LiHe₃⁸⁺ as an irregular cluster: a lower bound from the local energy, built term by term

An electron moves around these fixed nuclei, with positions (x, y, z) in bohr:
  1: charge 3 at (−0.34, 0.16, −0.07)
  2: charge 2 at (0.17, −0.15, 0.4)
  3: charge 2 at (0.18, −0.51, −0.12)
  4: charge 2 at (0.82, 0.11, −0.05)
E is the ground-state energy. In atomic units, without the constant repulsion between the nuclei, H = −∇²/2 + V, where V is the sum over the nuclei of −(charge)/(distance from the nucleus). Write Δ for ∇².
A variational calculation with many Gaussians gives E ≈ −12.49 (computed). The task is to prove a lower bound without a basis set.

Terms that are alike share a coefficient, and are written as sums:
  Σ is over all the nuclei
  Σ_A is over nucleus 1
  Σ_B is over nucleus 2
  Σ_C is over nucleus 3
  Σ_D is over nucleus 4
  Σ_K is over the pair (2, 3), 0.63 apart
  Σ_L is over the pair (1, 2), 0.76 apart
  Σ_M is over the pair (1, 3), 0.85 apart
  Σ_N is over the pair (2, 4), 0.83 apart
  Σ_O is over the pair (3, 4), 0.89 apart
  Σ_P is over the pair (1, 4), 1.2 apart
  Σ_U is over the triple (2, 3, 4)
Inside a sum, a, b and d are the electron's distances from the first, second and third nucleus. So |∇a| = 1 and Δa = 2/a, and c = ∇a·∇b is the cosine of the angle between the directions to the two nuclei. Also r² = x² + y² + z².

The local energy of φ = exp(−S) is
  W = Hφ/φ = V + ΔS/2 − |∇S|²/2.
For any state ψ, integration by parts gives ⟨ψ|H − W|ψ⟩ = ∫|∇ψ − ψ∇φ/φ|²/2 ≥ 0, so E ≥ inf W (Barta's inequality). Here S must be finite inside the region. It may have cusps, but no kink across a surface, which would add a delta function to W. W is concave in the coefficients of S, so optimizing them is a convex problem with one constraint for each configuration, and only a few constraints are active. Adding a multiple of f to S changes W at the rate Δf/2 − ∇S·∇f. It can raise the best bound by at most its coefficient times the sum of these rates, weighted by the active constraints' Lagrange multipliers. Limits are for ε → 0⁺. Where W diverges, the constraint is that its leading coefficient is not negative, and the rates are those of that coefficient. The rates use the printed coefficients. Multipliers and optimized values are only computed. The multipliers add up to 1, apart from those where W diverges, and negligible ones are left out. “Proved” means that W ≥ the bound was verified for all configurations by interval arithmetic on boxes, with 1/r as a coordinate far away, and with each pole bounded through its coefficient. Proved bounds are rounded down, and the gaps and their percentages come from the bounds and E as printed.

Start with S = α Σ_A(a) + β Σ_B(a) + γ Σ_C(a) + δ Σ_D(a), a product of orbitals on all the nuclei. W's poles at the nuclei must not be negative, so α ≥ 3, β ≥ 2, γ ≥ 2 and δ ≥ 2. But far away all the ∇a are parallel, so |∇S|² tends to at least 81, and the best bound is only −81/2. S needs each cusp only near its own nucleus.

Each new term comes from a scan of simple ones, with additive constants sized from the variational calculation. Every candidate in turn is added, with all the coefficients roughly optimized, and one is picked by how close its bound comes to the computed E, with a penalty for a long formula. The other candidates shown are sampled afterwards, favouring those that gain, but leaving out any that beat it or nearly tie. Pairs of the candidates shown are tried too, though some may be skipped. A pair is kept only if it looks clearly better than those tried that include the term picked and have no tiny coefficient. The search also tries dropping a term that it added earlier, or changing any additive constant in it. These tries are reported only when they are adopted.

Round 1. About 450 candidates are tried for a term ηf, including these:
  f = Σ_K(1/(0.5 + ab)), Δf = Σ_K(−2a/(b(0.5 + ab)²) − 2b/(a(0.5 + ab)²) − 2c/(0.5 + ab)² + 2a²/(0.5 + ab)³ + 2b²/(0.5 + ab)³ + 4abc/(0.5 + ab)³).
  f = ln(0.03 Σ_A(exp(−1.5a)) + Σ_B(exp(−1.5a)) + Σ_C(exp(−1.5a)) + Σ_D(exp(−1.5a))).
  f = (x³ − 3xy²)/(0.2 + r²)², Δf = −36x³/(0.2 + r²)³ + 108xy²/(0.2 + r²)³ + 24r²x³/(0.2 + r²)⁴ − 72r²xy²/(0.2 + r²)⁴.
  f = ln(2 Σ_A(exp(−1.5a)) + Σ_B(exp(−1.5a)) + Σ_C(exp(−1.5a)) + Σ_D(exp(−1.5a))).
With all the coefficients optimized again:
  f | best η | bound
  Σ_K(1/(0.5 + ab)) | −1.4 | −22.8
  ln(0.03 Σ_A(exp(−1.5a)) + Σ_B(exp(−1.5a)) + Σ_C(exp(−1.5a)) + Σ_D(exp(−1.5a))) | −3.5 | −19.2
  (x³ − 3xy²)/(0.2 + r²)² | no gain (meaning under about 1% of what is left to gain)
  ln(2 Σ_A(exp(−1.5a)) + Σ_B(exp(−1.5a)) + Σ_C(exp(−1.5a)) + Σ_D(exp(−1.5a))) | −3.4 | −13.1
Keep ln(2 Σ_A(exp(−1.5a)) + Σ_B(exp(−1.5a)) + Σ_C(exp(−1.5a)) + Σ_D(exp(−1.5a))), so that S = α Σ_A(a) + β Σ_B(a) + γ Σ_C(a) + δ Σ_D(a) + η ln(2 Σ_A(exp(−1.5a)) + Σ_B(exp(−1.5a)) + Σ_C(exp(−1.5a)) + Σ_D(exp(−1.5a))).
With η = −3.3, δ = −0.17, γ = −0.11, β = 0.03 and α = −0.47, E ≥ −13.11 is proved, which leaves a gap of 0.62 to the computed E.
At the optimum, the active constraints are:
  (1) (0.17, −0.09, −0.05), 0.43 from nucleus 3: multiplier 0.36
  (2) (0.13, −0.13, 0.61), 0.21 from nucleus 2: multiplier 0.34
  (3) (−0.3, 0.25, −0.25), 0.21 from nucleus 1: multiplier 0.17
  (4) (0.15, −0.56, −0.31), 0.20 from nucleus 3: multiplier 0.13

Round 2. About 440 candidates are tried for a term ζf, including these:
  f = ln(Σ_A(exp(−2.5a)) + Σ_B(exp(−2.5a)) + Σ_C(exp(−2.5a)) + 0.2 Σ_D(exp(−2.5a))).
  f = Σ_K((a − b)²/(a + b)²), Δf = Σ_K(4(a − b)/(a(a + b)²) − 4(a − b)/(b(a + b)²) + 4(1 − c)/(a + b)² − 4(a − b)²/(a(a + b)³) − 4(a − b)²/(b(a + b)³) + 12(1 + c)(a − b)²/(a + b)⁴).
  f = x/√(0.5 + r²), Δf = 3r²x/((0.5 + r²)²√(0.5 + r²)) − 5x/((0.5 + r²)√(0.5 + r²)).
  f = ln(Σ_A(exp(−1.5a)) + 0.03 Σ_B(exp(−1.5a)) + Σ_C(exp(−1.5a)) + Σ_D(exp(−1.5a))).
  f = Σ_O(b/(0.5 + a)), Δf = Σ_O(2/(b(0.5 + a)) − 2b/(a(0.5 + a)²) − 2c/(0.5 + a)² + 2b/(0.5 + a)³).
  f = Σ_O((a − b)⁴), Δf = Σ_O(8(a − b)³/a − 8(a − b)³/b + 24(1 − c)(a − b)²).
  f = Σ_P(ln(0.5 + (a − b)²)), Δf = Σ_P(4(a − b)/(a(0.5 + (a − b)²)) − 4(a − b)/(b(0.5 + (a − b)²)) + 4(1 − c)/(0.5 + (a − b)²) + 8(a − b)²(c − 1)/(0.5 + (a − b)²)²).
With all the coefficients optimized again:
  f | rates at (1), (2), (3), (4) | weighted sum | best ζ | bound
  ln(Σ_A(exp(−2.5a)) + Σ_B(exp(−2.5a)) + Σ_C(exp(−2.5a)) + 0.2 Σ_D(exp(−2.5a))) | −1.6, 0.11, −0.78, −1.2 | −0.83 | −0.51 | −12.93
  Σ_K((a − b)²/(a + b)²) | 2.6, 1.1, 0.16, −0.020 | 1.3 | 0.029 | −13.06
  x/√(0.5 + r²) | −1.8, 0.27, 0.65, 0.15 | −0.43 | −0.37 | −13.00
  ln(Σ_A(exp(−1.5a)) + 0.03 Σ_B(exp(−1.5a)) + Σ_C(exp(−1.5a)) + Σ_D(exp(−1.5a))) | −1.8, 3.0, −0.40, −0.39 | 0.25 | 0.38 | −13.02
  Σ_O(b/(0.5 + a)) | 1.9, 0.10, 0.63, −3.3 | 0.40 | 0.035 | −13.08
  Σ_O((a − b)⁴) | 0.99, 0.15, 0.29, −2.1 | 0.18 | no gain
  Σ_P(ln(0.5 + (a − b)²)) | 6.8, 2.9, −2.4, 2.9 | 3.4 | 0.061 | −12.94
Keep ln(Σ_A(exp(−2.5a)) + Σ_B(exp(−2.5a)) + Σ_C(exp(−2.5a)) + 0.2 Σ_D(exp(−2.5a))), so that S = α Σ_A(a) + β Σ_B(a) + γ Σ_C(a) + δ Σ_D(a) + η ln(2 Σ_A(exp(−1.5a)) + Σ_B(exp(−1.5a)) + Σ_C(exp(−1.5a)) + Σ_D(exp(−1.5a))) + ζ ln(Σ_A(exp(−2.5a)) + Σ_B(exp(−2.5a)) + Σ_C(exp(−2.5a)) + 0.2 Σ_D(exp(−2.5a))).
With ζ = −0.5, η = −2, δ = 0.01, γ = 0.01, β = 0.05 and α = −0.007, E ≥ −12.94 is proved, which leaves a gap of 0.45.
At the optimum, the active constraints are:
  (1) (0.22, −0.04, −0.02), 0.44 from nucleus 2: multiplier 0.43
  (2) (0.16, −0.43, 0.5), 0.30 from nucleus 2: multiplier 0.37
  (3) (−0.5, 0.17, −0.15), 0.18 from nucleus 1: multiplier 0.2

Round 3. About 430 candidates are tried for a term κf, including these:
  f = ln(0.03 Σ_A(exp(−6a)) + Σ_B(exp(−6a)) + Σ_C(exp(−6a)) + Σ_D(exp(−6a))).
  f = ln(Σ(1/(1 + a))), for which, with m for the sum, ∇m = Σ((−1/(1 + a)²)∇a), Δm = Σ(2/(1 + a)³ − 2/(a(1 + a)²)) and Δf = Δm/m − |∇m|²/m².
  f = Σ_U(abd/(a + b + d)³).
  f = Σ_M(b/(1 + a)), Δf = Σ_M(2/(b(1 + a)) − 2b/(a(1 + a)²) − 2c/(1 + a)² + 2b/(1 + a)³).
  f = z²/√(0.05 + r²), Δf = −7z²/((0.05 + r²)√(0.05 + r²)) + 3r²z²/((0.05 + r²)²√(0.05 + r²)) + 2/√(0.05 + r²).
  f = ln(Σ(a)), for which, with m for the sum, ∇m = Σ((1)∇a), Δm = Σ(2/a) and Δf = Δm/m − |∇m|²/m².
With all the coefficients optimized again:
  f | rates at (1), (2), (3) | weighted sum | best κ | bound
  ln(0.03 Σ_A(exp(−6a)) + Σ_B(exp(−6a)) + Σ_C(exp(−6a)) + Σ_D(exp(−6a))) | 2.8, 2.5, 3.2 | 2.8 | 0.025 | −12.89
  ln(Σ(1/(1 + a))) | −0.63, 0.68, 0.61 | 0.10 | 1.2 | −12.82
  Σ_U(abd/(a + b + d)³) | −0.18, −0.072, −0.014 | −0.11 | −1.4 | −12.84
  Σ_M(b/(1 + a)) | 0.90, 0.021, −2.7 | −0.15 | −0.090 | −12.92
  z²/√(0.05 + r²) | 3.0, −1.9, 0.81 | 0.75 | 0.026 | −12.92
  ln(Σ(a)) | 2.96, −1.93, −2.55 | 0.049 | no gain
Keep ln(Σ(1/(1 + a))), so that S = α Σ_A(a) + β Σ_B(a) + γ Σ_C(a) + δ Σ_D(a) + η ln(2 Σ_A(exp(−1.5a)) + Σ_B(exp(−1.5a)) + Σ_C(exp(−1.5a)) + Σ_D(exp(−1.5a))) + ζ ln(Σ_A(exp(−2.5a)) + Σ_B(exp(−2.5a)) + Σ_C(exp(−2.5a)) + 0.2 Σ_D(exp(−2.5a))) + κ ln(Σ(1/(1 + a))).
With κ = 1.2, ζ = −0.4, η = −2.53, δ = 0.07, γ = 0.05, β = 0.18 and α = −0.04, E ≥ −12.83 is proved, which leaves a gap of 0.34.
At the optimum, the active constraints are:
  (1) (0.21, −0.08, −0.02), 0.43 from nucleus 2: multiplier 0.44
  (2) (0.07, −0.42, 0.58), 0.34 from nucleus 2: multiplier 0.43
  (3) (−0.44, 0.19, −0.13), 0.12 from nucleus 1: multiplier 0.11
  (4) (−1/ε, 0.2/ε, −0.1/ε), far away: multiplier 0.02
  (5) (0.82 + ε, 0.11, −0.05), on nucleus 4: εW → δ − 0.79η − 1.03ζ − 0.394κ − 2 (to three digits), multiplier 0.17

Round 4. About 420 candidates are tried for a term νf, including these:
  f = Σ_O(ab/(a + b)), Δf = Σ_O(2a/(b(a + b)) + 2b/(a(a + b)) + 2c/(a + b) − 2a(2 + c)/(a + b)² − 2b(2 + c)/(a + b)² + 4ab(1 + c)/(a + b)³).
  f = x/(0.05 + r²), Δf = 8r²x/(0.05 + r²)³ − 10x/(0.05 + r²)².
  f = Σ_K(ln(0.5 + (a − b)²)), Δf = Σ_K(4(a − b)/(a(0.5 + (a − b)²)) − 4(a − b)/(b(0.5 + (a − b)²)) + 4(1 − c)/(0.5 + (a − b)²) + 8(a − b)²(c − 1)/(0.5 + (a − b)²)²).
  f = x/(0.2 + r²), Δf = 8r²x/(0.2 + r²)³ − 10x/(0.2 + r²)².
  f = Σ_N((a − b)²/(a + b)²), Δf = Σ_N(4(a − b)/(a(a + b)²) − 4(a − b)/(b(a + b)²) + 4(1 − c)/(a + b)² − 4(a − b)²/(a(a + b)³) − 4(a − b)²/(b(a + b)³) + 12(1 + c)(a − b)²/(a + b)⁴).
With all the coefficients optimized again:
  f | rates at (1), (2), (3), (4), (5) | weighted sum | best ν | bound
  Σ_O(ab/(a + b)) | 0.47, −0.92, −1.3, −2.5, 1.0 | −0.21 | −0.12 | −12.80
  x/(0.05 + r²) | −64, 1.8, −0.13, 0, 0 | −27 | −0.0028 | −12.76
  Σ_K(ln(0.5 + (a − b)²)) | 4.3, 0.13, 1.1, 0, 0 | 2.1 | 0.054 | −12.75
  x/(0.2 + r²) | −16, 1.2, 5.0, 0, 0 | −6.0 | −0.017 | −12.73
  Σ_N((a − b)²/(a + b)²) | 2.4, 1.5, 0.37, 0, −4.8 | 0.93 | 0.021 | −12.81
Keep x/(0.2 + r²), so that S = α Σ_A(a) + β Σ_B(a) + γ Σ_C(a) + δ Σ_D(a) + η ln(2 Σ_A(exp(−1.5a)) + Σ_B(exp(−1.5a)) + Σ_C(exp(−1.5a)) + Σ_D(exp(−1.5a))) + ζ ln(Σ_A(exp(−2.5a)) + Σ_B(exp(−2.5a)) + Σ_C(exp(−2.5a)) + 0.2 Σ_D(exp(−2.5a))) + κ ln(Σ(1/(1 + a))) + νx/(0.2 + r²).
With ν = −0.017, κ = 1.3, ζ = −0.32, η = −2.8, δ = −0.023, γ = 0.05, β = 0.16 and α = −0.14, E ≥ −12.74 is proved, which leaves a gap of 0.25.
At the optimum, the active constraints are:
  (1) (−0.26, 0.23, −0.3), 0.25 from nucleus 1: multiplier 0.3
  (2) (0.14, −0.26, 0.64), 0.27 from nucleus 2: multiplier 0.28
  (3) (−0.07, −0.26, 0.13), 0.38 from nucleus 2: multiplier 0.27
  (4) (0.24, −0.09, −0.03), 0.43 from nucleus 3: multiplier 0.13
  (5) (−1/ε, 0.2/ε, −0.1/ε), far away: multiplier 0.02
  (6) (0.82 + ε, 0.11, −0.05), on nucleus 4: εW → δ − 0.79η − 1.03ζ − 0.394κ − 2 (to three digits), multiplier 0.34

Round 5. About 420 candidates are tried for a term τf, including these:
  f = x²y²/(0.5 + r²)³, Δf = 2x²/(0.5 + r²)³ + 2y²/(0.5 + r²)³ − 66x²y²/(0.5 + r²)⁴ + 48r²x²y²/(0.5 + r²)⁵.
  f = Σ_C(ln(0.5 + a²)), Δf = Σ_C(6/(0.5 + a²) − 4a²/(0.5 + a²)²).
  f = Σ_D(√(0.05 + a²)), Δf = Σ_D(3/√(0.05 + a²) − a²/((0.05 + a²)√(0.05 + a²))).
  f = z²/√(0.5 + r²), Δf = −7z²/((0.5 + r²)√(0.5 + r²)) + 3r²z²/((0.5 + r²)²√(0.5 + r²)) + 2/√(0.5 + r²).
  f = Σ_L(ln(0.5 + (a − b)²)), Δf = Σ_L(4(a − b)/(a(0.5 + (a − b)²)) − 4(a − b)/(b(0.5 + (a − b)²)) + 4(1 − c)/(0.5 + (a − b)²) + 8(a − b)²(c − 1)/(0.5 + (a − b)²)²).
  f = ln(Σ_A(exp(−2.5a)) + Σ_B(exp(−2.5a)) + 0.2 Σ_C(exp(−2.5a)) + Σ_D(exp(−2.5a))).
With all the coefficients optimized again:
  f | rates at (1), (2), (3), (4), (5), (6) | weighted sum | best τ | bound
  x²y²/(0.5 + r²)³ | −0.046, 0.069, 0.22, 0.24, 0, 0 | 0.096 | 0.083 | −12.725
  Σ_C(ln(0.5 + a²)) | −1.2, −2.7, 3.4, 3.0, 0, 0 | 0.19 | 0.067 | −12.722
  Σ_D(√(0.05 + a²)) | 0.079, −1.8, −0.30, 2.7, −5.0, 0 | −0.31 | −0.13 | −12.711
  z²/√(0.5 + r²) | −1.4, −3.7, 1.1, 1.3, −0.048, 0 | −0.99 | −0.032 | −12.714
  Σ_L(ln(0.5 + (a − b)²)) | −3.6, −3.0, 4.3, 2.9, 0, 0 | −0.38 | no gain
  ln(Σ_A(exp(−2.5a)) + Σ_B(exp(−2.5a)) + 0.2 Σ_C(exp(−2.5a)) + Σ_D(exp(−2.5a))) | 0.45, 1.7, −1.5, −1.3, 13, −2.1 | −0.42 | −0.13 | −12.693
Keep ln(Σ_A(exp(−2.5a)) + Σ_B(exp(−2.5a)) + 0.2 Σ_C(exp(−2.5a)) + Σ_D(exp(−2.5a))), so that S = α Σ_A(a) + β Σ_B(a) + γ Σ_C(a) + δ Σ_D(a) + η ln(2 Σ_A(exp(−1.5a)) + Σ_B(exp(−1.5a)) + Σ_C(exp(−1.5a)) + Σ_D(exp(−1.5a))) + ζ ln(Σ_A(exp(−2.5a)) + Σ_B(exp(−2.5a)) + Σ_C(exp(−2.5a)) + 0.2 Σ_D(exp(−2.5a))) + κ ln(Σ(1/(1 + a))) + νx/(0.2 + r²) + τ ln(Σ_A(exp(−2.5a)) + Σ_B(exp(−2.5a)) + 0.2 Σ_C(exp(−2.5a)) + Σ_D(exp(−2.5a))).
With τ = −0.13, ν = −0.017, κ = 1.25, ζ = −0.37, η = −2.31, δ = 0.018, γ = 0.144, β = 0.146 and α = 0.014, E ≥ −12.71 is proved, which leaves a gap of 0.22.

In all, S = 0.014 Σ_A(a) + 0.146 Σ_B(a) + 0.144 Σ_C(a) + 0.018 Σ_D(a) − 2.31 ln(2 Σ_A(exp(−1.5a)) + Σ_B(exp(−1.5a)) + Σ_C(exp(−1.5a)) + Σ_D(exp(−1.5a))) − 0.37 ln(Σ_A(exp(−2.5a)) + Σ_B(exp(−2.5a)) + Σ_C(exp(−2.5a)) + 0.2 Σ_D(exp(−2.5a))) + 1.25 ln(Σ(1/(1 + a))) − 0.017x/(0.2 + r²) − 0.13 ln(Σ_A(exp(−2.5a)) + Σ_B(exp(−2.5a)) + 0.2 Σ_C(exp(−2.5a)) + Σ_D(exp(−2.5a)))
gives E ≥ −12.71. The gap is 1.8% of the binding energy, −E.